Boundary terms in a cluster bound for the spinless t–V model on the triangular necklace at n = 1/2

Spinless fermions move on an infinite one-dimensional lattice with sites A, B and C in each cell. Each cell's bonds, with the far end's cell offset in brackets, are of three types:
  α (in triangles): A–B, A–C, with t = 1, V = 4
  β (in triangles): B–C, with t = 1, V = 4
  γ (backbone): A–A(1), with t = 0.5, V = 2
Coordination numbers are 4 for A, and 2 for B and C.

  H = Σ_bonds [−t T_ij + V q_i q_j],

with T_ij = c†_i c_j + h.c. and q_i = n_i − ½. There are n = 1/2 fermions per site, or 3/2 per cell, and e is the ground-state energy per site.

Take the cluster A0 B0 A1 B1 C1 A2, with sites numbered 1 to 6 in that order. Sites are named by position, so B1 is site B of cell 1. Which equalities between the means of equivalent operators raise its lower bound on e most, once the weights of H's own terms are optimized?

Bounds are rounded outwards (lower ones down, upper ones up), and a tiny safety margin can shift even round values. Gaps and percentages come from the printed numbers.

Averaging a ground state over the lattice's symmetries keeps its energy and gives equivalent terms equal means. The equivalent sites are B ~ C. So if a cluster operator h has the same total coefficient, for each type of term, as one cell of H − μ Σ q_i, then 3e = ⟨h⟩, which is at least the lowest level λ of h over all sectors of particle number. Each bound has its own best μ, and a cluster's means refer to a mixture of the lowest states of h with the right density. The cluster has the bonds α 12 34 35, β 45, γ 13 36. Equal weights give
  h = −(2/3)(T_12 + T_34 + T_35) − T_45 − 0.25(T_13 + T_36) + (8/3)(q_1 q_2 + q_3 q_4 + q_3 q_5) + 4 q_4 q_5 + (q_1 q_3 + q_3 q_6) − μ[(1/3)(q_1 + q_3 + q_6) + (2/3)(q_2 + q_4 + q_5)],
and e ≥ −1.3557 at μ ≈ 1.01. The largest sector has 20 states. Some of the means that should agree are (uncertified)
  T_12 0.962, T_34 0.284, T_35 0.284;
  q_1 q_2 −0.248, q_3 q_4 −0.016, q_3 q_5 −0.016;
  T_13 0.104, T_36 0.846;
  q_1 q_3 −0.043, q_3 q_6 −0.215;
  q_1 −0.065, q_3 −0.129, q_6 0.193;
  q_2 0.065, q_4 −0.032, q_5 −0.032.
The optimized weights, at μ = 1.16, round to
  h = −2(T_34 + T_35)/2 − T_45 − 0.25 T_13 − 0.25 T_36 + 8(q_3 q_4 + q_3 q_5)/2 + 4 q_4 q_5 + q_1 q_3 + q_3 q_6 − 0.11 q_1 − 0.93 q_3 − 0.12 q_6 − 2.32(q_4 + q_5)/2.
With 0, 1, 2, … fermions the lowest levels are about 5.24, −2.23, −3.018, −3.020, −3.020, −3.019, 1.76. The proved minimum gives e ≥ −3.0203/3 ≥ −1.0068. A separate certificate, not shown, has less rounded coefficients, and its own minimum over all particle numbers gives −1.0064.

Upper bounds come from trial states. Uncorrelated sites, filled at random, have energy 0. A Hartree–Fock state in a doubled cell (densities that differ by up to 0.65 on equivalent sites) gives e ≤ −0.9635. Matrix-product states of bond dimension 16 and 40 give e ≤ −0.9670 and −0.9672. A gap is the distance from a lower bound to −0.9672, relative to the energy 0.9672 gained over the uncorrelated sites.

If operators F and G are equivalent in the lattice, a multiple of F − G may be added to h, and the best one forces ⟨F⟩ = ⟨G⟩. For the five types of operator whose means disagree most, among simple ones on up to three orbitals, imposing just the most violated relation gives
  T_23 − T_56, with mean 0.180: e ≥ −1.0033;
  q_6 T_34 − q_3 T_12, with mean 0.086: e ≥ −1.0022;
  q_1 T_23 − q_3 T_56, with mean 0.039: e ≥ −1.0054;
  q_2 q_3 − q_4 q_6, with mean 0.024: e ≥ −1.0055;
  q_5 T_36 − q_2 T_13, with mean 0.020: e ≥ −1.0064.
Each step below makes such trials and keeps the best, reoptimizing all coefficients. An arrow is a translation, and ~ another symmetry.
step | F | G | their sites | ⟨F⟩, ⟨G⟩ before | both after | lower bound | its rise as a share of the starting gap
1 | q_6 T_34 | q_3 T_12 | A2 A1 B1 → A1 A0 B0 | 0.119, 0.033 | 0.079 | −1.0022 | 11%
2 | T_23 | T_56 | B0 A1 ~ C1 A2 | −0.044, −0.275 | −0.131 | −1.0001 | 5.4%
3 | q_1 T_56 | q_1 T_46 | A0 C1 A2 ~ A0 B1 A2 | 0.018, −0.051 | −0.019 | −0.9992 | 2.3%
4 | q_6 T_35 | q_6 T_34 | A2 A1 C1 ~ A2 A1 B1 | 0.127, 0.090 | 0.105 | −0.9980 | 3.1%
5 | q_1 T_23 | q_3 T_56 | A0 B0 A1 ~ A1 C1 A2 | −0.058, −0.090 | −0.083 | −0.9974 | 1.5%
6 | q_2 q_3 | q_1 q_5 | B0 A1 ~ A0 C1 | 0.003, −0.017 | −0.006 | −0.9969 | 1.3%
7 | q_4 T_23 | q_2 T_14 | B1 B0 A1 ~ B0 A0 B1 | 0.016, −0.017 | 0.002 | −0.9967 | 0.5%
8 | q_6 T_13 | q_1 T_36 | A2 A0 A1 ~ A0 A1 A2 | 0.102, 0.089 | 0.090 | −0.9965 | 0.5%
9 | T_56 | T_46 | C1 A2 ~ B1 A2 | −0.164, −0.181 | −0.171 | −0.9964 | 0.3%
10 | q_2 T_13 | q_5 T_13 | B0 A0 A1 ~ C1 A0 A1 | 0.018, −0.002 | −0.001 | −0.9963 | 0.3%
11 | q_1 q_5 | q_1 q_4 | A0 C1 ~ A0 B1 | −0.010, −0.017 | −0.013 | −0.9962 | 0.3%
12 | q_3 T_14 | q_3 T_46 | A1 A0 B1 ~ A1 B1 A2 | −0.081, −0.089 | −0.086 | −0.9962 | 0%

At step 4 the largest mismatch, 0.071 between q_3 T_25 and q_1 T_25, would have gained 0.0003, against 0.0012 for the one kept.

Optimizing the weights of H's terms imposes 10 relations and gives −1.0064. Whole families add to that:
family | more relations | lower bound | share of that gap closed
+ q_k T_ij | 28 | −0.9970 | 24%
+ T_ij | 4 | −1.0005 | 15%
+ q_k q_i q_j | 8 | −1.0037 | 6.9%
+ q_i q_j | 4 | −1.0046 | 4.6%
+ the families on up to two orbitals together | 8 | −0.9997 | 17%
+ the families on up to three orbitals together | 44 | −0.9961 | 26%
The single families' largest mismatches at the optimized weights are q_1 T_34 0.119 against q_3 T_12 0.033; T_23 0.000 against T_14 −0.180; q_1 q_2 q_3 0.002 against q_1 q_3 q_4 −0.013; q_2 q_3 0.014 against q_1 q_4 −0.010.
The last row took 0.1 s from a warm start, and the twelve chosen relations reach 99.0% of its gain over their starting point.

The gap 0.0289 of the best bound splits among the terms of H by the difference of their uncertified means:
term | coefficient per site | mean in the bound | in the best trial state | part of the gap
T_ij on α bonds | −2/3 | 0.2514 | 0.2424 | 0.006
q_i q_j on α bonds | 8/3 | −0.0190 | −0.0175 | 0.004
T_ij on β bonds | −1/3 | 0.9235 | 0.9299 | −0.002
q_i q_j on β bonds | 4/3 | −0.2121 | −0.2149 | −0.004
T_ij on γ bonds | −1/6 | 0.5503 | 0.4377 | 0.019
q_i q_j on γ bonds | 2/3 | −0.1433 | −0.1343 | 0.006

Result: −0.9961 ≤ e ≤ −0.9672, a gap of 3.0%. The lower bound comes from adding the families on up to three orbitals together, by a separate certificate that is not shown.